Moment hierarchy for a compass–Heisenberg-type model on a four-coordinated trigonal net, K = (1, 1), J = 0.2

Spins 1/2 with Pauli matrices σ = (X, Y, Z) sit on an infinite four-coordinated trigonal net. Its 3D cell has six sites (A1 to A6), and A4(−1,1,−1) is A4 shifted by (−1,1,−1) cells. Each cell's twelve bonds form two symmetry classes:
class 1, K₁ = 1: x-bonds A1–A4, A1–A4(−1,1,−1), A2–A3, A2–A3(−1,1,1), A5–A6, A5–A6(1,1,−1) (making chains)
class 2, K₂ = 1: y-bonds A1–A2, A3–A5, A4–A6; z-bonds A1–A2(0,0,−1), A3–A5(0,−1,0), A4–A6(1,0,0) (making chains)
H = Σ K σᵞᵢσᵞⱼ + J Σ σᵢ·σⱼ counts each bond once, with J = 0.2. Here γ is the bond's own axis. Bound the ground-state energy per site, e.

Bounds and proved ranges are rounded outwards (lower ends down, upper ends up). Gaps and percentages come from the printed numbers.

Let k₁, k₂ be the means of ⟨σᵞσᵞ⟩ over each class and c₁, c₂ those of ⟨σ·σ⟩ over each class. Then e = k₁ + k₂ + 0.2 c₁ + 0.2 c₂. A symmetry that permutes the bonds' axes permutes X, Y and Z with them, by a rotation that includes time reversal if the permutation is odd. One bond is diagonal in Bell states, with levels −1.6, −0.8, 1.2, 1.2. Term by term, e ≥ −2 × 1.6 = −3.2000.

Any state bounds e from above. These repeat a unit along the given cell vectors, perhaps with commuting or disjoint gates on top, so that interval arithmetic can evaluate them on the infinite lattice.
optimized unit | repeated by | e ≤
six unentangled spins | (1,0,0) (0,1,0) (0,0,1) | −1.4 + 10⁻⁶
six spins with 12 commuting gates exp(−iθSᶻSᶻ), one a bond, in local axes | (1,0,0) (0,1,0) (0,0,1) | −1.6007
one 13-site and one 11-site cluster | (2,0,0) (1,−1,−1) (0,1,−1) | −1.5265
one 12-site cluster joined by three 4-site gates | (1,−1,0) (0,1,1) (0,1,−1) | −1.5889

The matrix ⟨P†Q⟩ over any list of operators is positive semidefinite in every state. A ground state averaged over symmetries keeps its energy, so entries can be equated under translations and 12 point operations, and many vanish or coincide by spin symmetries and time reversal. Optimizing over the remaining entries, or moments, is a semidefinite program, whose dual certificate is verified in interval arithmetic. The list is centred on A1, with 1 included, and reach is the sum of an operator's sites' distances from the centre, in bonds. For example, with A1, A4, A2, A2(0,0,−1) as sites 0 to 3, the matrix's real part includes
P \ Q | X₀ | X₁ | X₂ | iZ₀Y₂ | iZ₀Y₃
X₀ | 1 | k₁ | ⟨X₀X₂⟩ | k₂ | ⟨Y₀Y₃⟩
X₁ | k₁ | 1 | ⟨X₁X₂⟩ | 0 | 0
X₂ | ⟨X₀X₂⟩ | ⟨X₁X₂⟩ | 1 | −⟨Y₀Y₃⟩ | 0
iZ₀Y₂ | k₂ | 0 | −⟨Y₀Y₃⟩ | 1 | ⟨Y₂Y₃⟩
iZ₀Y₃ | ⟨Y₀Y₃⟩ | 0 | 0 | ⟨Y₂Y₃⟩ | 1

rung | operators added (how many) | moments | e ≥ | relative gap to −1.6007 | uncertified k₁, k₂, c₁, c₂ | seconds
1 | X, Y, Z to reach 1 (15); H's own bond strings to reach 1 (12) | 16 | −1.7983 | 12% | −0.75, −0.45, −1.32, −1.70 | <0.1
2 | X, Y, Z to reach 2 (51) | 112 | −1.7983 | 12% | −0.75, −0.45, −1.32, −1.70 | <0.1
3 | other Pauli strings on bonds to reach 1 (24) | 112 | −1.7067 | 6.6% | −0.77, −0.38, −1.27, −1.52 | <0.1
4 | products of spins two steps apart to reach 2 (162) | 761 | −1.6833 | 5.2% | −0.78, −0.37, −1.19, −1.49 | 0.3
5 | three-spin products to reach 2 (162) | 761 | −1.6696 | 4.3% | −0.76, −0.37, −1.20, −1.47 | 0.3
6 | H's own bond strings to reach 3 (48); other Pauli strings on bonds to reach 3 (96); three-spin products to reach 3 (486) | 2828 | −1.6308 | 1.9% | −0.81, −0.31, −1.13, −1.44 | 6
Three-spin products live on connected triples. Here and below, a list inherits the bound of any list that it contains, where that is higher than its own solve gave.

Starting from rung 5's −1.6696, each group of operators is either dropped or extended by one shell, and the extensions' gains were used to choose rung 6:
operators | e ≥ if dropped | next reach (how many) | moments | e ≥ if extended
X, Y, Z | −1.6696 | not run | – | –
H's own bond strings | −1.6697 | 3 (48) | 1658 | −1.6638
other Pauli strings on bonds | −1.6696 | 3 (96) | 1943 | −1.6427
products of spins two steps apart | −1.6949 | not run | – | –
three-spin products | −1.6833 | 3 (486) | 2828 | −1.6309
Dropping products of spins two steps apart costs most, 0.0253 or 37% of that rung's gap. Of the extensions that were run, that of three-spin products gains most, 0.0387 or 56% of that rung's gap. Adding other Pauli strings on bonds gained 0.0916 at first, but none of that is lost by dropping them now.

Rung 6 raises the −3.2000 found by hand to −1.6308, with a separate certificate that isn't printed. So −1.6308 ≤ e ≤ −1.6007, which is 0.2007 to 0.2308 below the unentangled state's −1.4. Diagonalizing 12 sites with periods (1,−1,0) (0,1,1) (0,1,−1) gives an uncertified −1.6318, which the lower bound rules out for the infinite lattice. Minimizing and maximizing a mean under rung 5 and e ≤ −1.6007 bounds it too.
symmetry-averaged mean | rung 6, uncertified | best trial state | proved range
k₁ | −0.812 | −0.866 | −0.938 to −0.509
k₂ | −0.305 | −0.243 | −0.547 to −0.170
c₁ | −1.132 | −1.060 | not run
c₂ | −1.438 | −1.401 | −1.751 to −0.922

At other values of J, rung 5 and a state with commuting gates, its repeating unit and angles chosen afresh for each row, give these bounds, beside the rung's uncertified means:
J | e ≥ | e ≤ | relative gap | k₁ | k₂ | c₁ | c₂
−0.4 | −1.3105 | −1.0690 | 23% | −0.50 | −0.47 | 0.40 | 0.45
−0.2 | −1.1796 | −1.0103 | 17% | −0.66 | −0.43 | −0.001 | 0.43
0 | −1.1659 | −1.1211 | 4.0% | −0.81 | −0.35 | −0.81 | −0.35
0.4 | −2.2134 | −2.0984 | 5.5% | −0.72 | −0.39 | −1.29 | −1.46
0.6 | −2.7686 | −2.6022 | 6.4% | −0.69 | −0.41 | −1.34 | −1.45
1 | −3.8933 | −3.6170 | 7.6% | −0.65 | −0.42 | −1.38 | −1.45